Lowest level of a polyomino of 18 squares with free and hard walls

· · · · A ·
· B · · C ·
D E F · G H
· I J K L M
N O P Q R ·

In the union of these 18 unit squares, a particle has the energy ∫|∇ψ|² + ∮αψ², so that ∂ψ/∂n + αψ = 0 on the boundary. Here α = ∞ (hard, ψ = 0) along the left of I, the left of ACG and the right of AC; and α = 0 (free, or Neumann) on every other wall. Bound the lowest eigenvalue λ, in the continuum. Which shared edges matter most to the lower bound?

Bounds are rounded outwards (lower ones down, upper ones up). Gaps and losses come from the printed bounds.

Along a straight run of squares, the energy per unit probability is at least the lowest level of an interval with the same length and end coefficients.

direction | runs | length | α at the ends | level ≥
along x | A, C | 1 | ∞, ∞ | 9.869
along x | B | 1 | 0, 0 | 0
along x | DEF | 3 | 0, 0 | 0
along x | GH | 2 | 0, ∞ | 0.616
along x | IJKLM | 5 | 0, ∞ | 0.098
along x | NOPQR | 5 | 0, 0 | 0
along y | ACGLR | 5 | 0, 0 | 0
along y | BEIO | 4 | 0, 0 | 0
along y | D, N | 1 | 0, 0 | 0
along y | FJP | 3 | 0, 0 | 0
along y | HM, KQ | 2 | 0, 0 | 0

No square's two runs are cheaper than B's, so slicing gives only λ ≥ 0.

From above, try a piecewise bilinear ψ with these corner values:

 ·  ·  ·  ·  0  0  ·
 · 19 18  ·  0  0  ·
 7 14 16 17  0  0  8
10  0 13 16  0  9 10
 5  0 12 16 16 14 12
 4  7 12 18 19 19  ·

Summed over A to R, ∫|∇ψ|² = (0 + 84 + 0 + 484 + 892 + 52 + 324 + 352 + 940 + 76 + 1024 + 856 + 84 + 124 + 556 + 160 + 40 + 106)/6 = 3077/3 and ∫ψ² = (0 + 10140 + 0 + 2332 + 4576 + 8674 + 324 + 1804 + 1876 + 7348 + 5632 + 3820 + 4596 + 622 + 2428 + 7648 + 10732 + 10456)/36 = 20752/9. So λ ≤ 9231/20752 ≤ 0.4449.

Hersch's method gives each shared edge its own number p, and adds p∫ψ² over that edge to the energy on one side and −p∫ψ² on the other, which changes nothing in total. Each square then separates into intervals with these Robin coefficients at their ends (α at walls), and λ is at least the lowest square's level. The table gives each interval's two coefficients and its ground state, with rounded constants and coordinates measured within the square, and adds up the exact levels, each rounded down.

square | x ends: ground state | y ends: ground state | level ≥
A | (∞, ∞): sin(πx) | (−3.1, 0): cosh(3.11(1−y)) | 9.869 − 9.687 = 0.182
B | (0, 0): 1 | (0.18, 0): cos(0.412(1−y)) | 0.169
C | (∞, ∞): sin(πx) | (−3.11, 3.1): cosh(3.11(1−y) + 3.2) | 9.869 − 9.673 = 0.196
D | (0, 0.18): cos(0.412x) | (0, 0): 1 | 0.169
E | (−0.18, −0.08): cosh(0.518(1−x) − 0.16) | (0.88, −0.18): cos(0.661y − 0.93) | −0.269 + 0.436 = 0.167
F | (0.08, 0): cos(0.279(1−x)) | (0.09, 0): cos(0.296(1−y)) | 0.077 + 0.087 = 0.164
G | (∞, −0.55): sin(1.11x) | (−1.17, 3.11): sinh(1.03(1−y) + 0.34) | 1.234 − 1.059 = 0.175
H | (0.55, 0): cos(0.680(1−x)) | (−0.27, 0): cosh(0.544(1−y)) | 0.462 − 0.297 = 0.165
I | (∞, −0.21): sin(1.42x) | (−0.73, −0.88): cosh(1.36y − 0.60) | 2.028 − 1.861 = 0.167
J | (0.21, 0.04): cos(0.488x − 0.41) | (0.02, −0.09): cosh(0.271y + 0.074) | 0.238 − 0.074 = 0.164
K | (−0.04, 0.35): cos(0.518x + 0.077) | (−0.1, 0): cosh(0.322(1−y)) | 0.267 − 0.104 = 0.163
L | (−0.35, 0.08): cosh(0.572(1−x) + 0.14) | (−0.24, 1.17): sin(0.701(1−y) + 0.54) | −0.327 + 0.491 = 0.164
M | (−0.08, 0): cosh(0.287(1−x)) | (0, 0.27): cos(0.497y) | −0.083 + 0.247 = 0.164
N | (0, 0.18): cos(0.412x) | (0, 0): 1 | 0.169
O | (−0.18, −0.22): cosh(0.644x − 0.29) | (0, 0.73): cos(0.763y) | −0.415 + 0.582 = 0.167
P | (0.22, −0.02): cos(0.428x − 0.47) | (0, −0.02): cosh(0.142y) | 0.183 − 0.021 = 0.162
Q | (0.02, 0.05): cos(0.263x − 0.076) | (0, 0.1): cos(0.311y) | 0.069 + 0.096 = 0.165
R | (−0.05, 0): cosh(0.225(1−x)) | (0, 0.24): cos(0.471y) | −0.051 + 0.221 = 0.170

Hence λ ≥ 0.162, set by P. Subdividing tightens this. Each row below uses the optimal p on its grid for the lower bound, and Rayleigh–Ritz with piecewise biquadratic functions for the upper one. Graded parts grow as 1:3:5:… from both ends.

parts per side | numbers p | functions | lower | upper | gap/upper | time
1 | 22 | 86 | 0.167 | 0.350 | 52% | 9 ms
2 equal | 116 | 318 | 0.205 | 0.325 | 37% | 20 ms
4 graded | 520 | 1214 | 0.245 | 0.301 | 19% | 60 ms
8 graded | 2192 | 4734 | 0.267 | 0.291 | 8.2% | 0.2 s
16 graded | 8992 | 18686 | 0.2775 | 0.2872 | 3.4% | 1.0 s

The undivided squares give 0.1673 with optimal p. Here one edge at a time is held at p = 0, a plain Neumann cut, and the others are re-optimized.

edge | size of its best p | λ ≥ | loss
B–E or D–E or N–O | 0.18 | 0 | 0.1673
E–I | 0.87 | 0.1031 | 0.0642
I–O | 0.72 | 0.1248 | 0.0425
G–L | 1.18 | 0.1326 | 0.0347
G–H | 0.55 | 0.1530 | 0.0143
K–L | 0.35 | 0.1551 | 0.0122
L–R | 0.24 | 0.1580 | 0.0093
O–P | 0.22 | 0.1598 | 0.0075
C–G | 3.11 | 0.1606 | 0.0067
H–M | 0.27 | 0.1623 | 0.0050
I–J | 0.22 | 0.1628 | 0.0045
F–J | 0.09 | 0.1651 | 0.0022
E–F | 0.08 | 0.1655 | 0.0018
K–Q | 0.09 | 0.1663 | 0.0010

No other edge costs more than the last row. The largest p, 3.11 at C–G, isn't the most needed: its two squares hold 0.6% of the best trial state, and those of B–E hold 20%.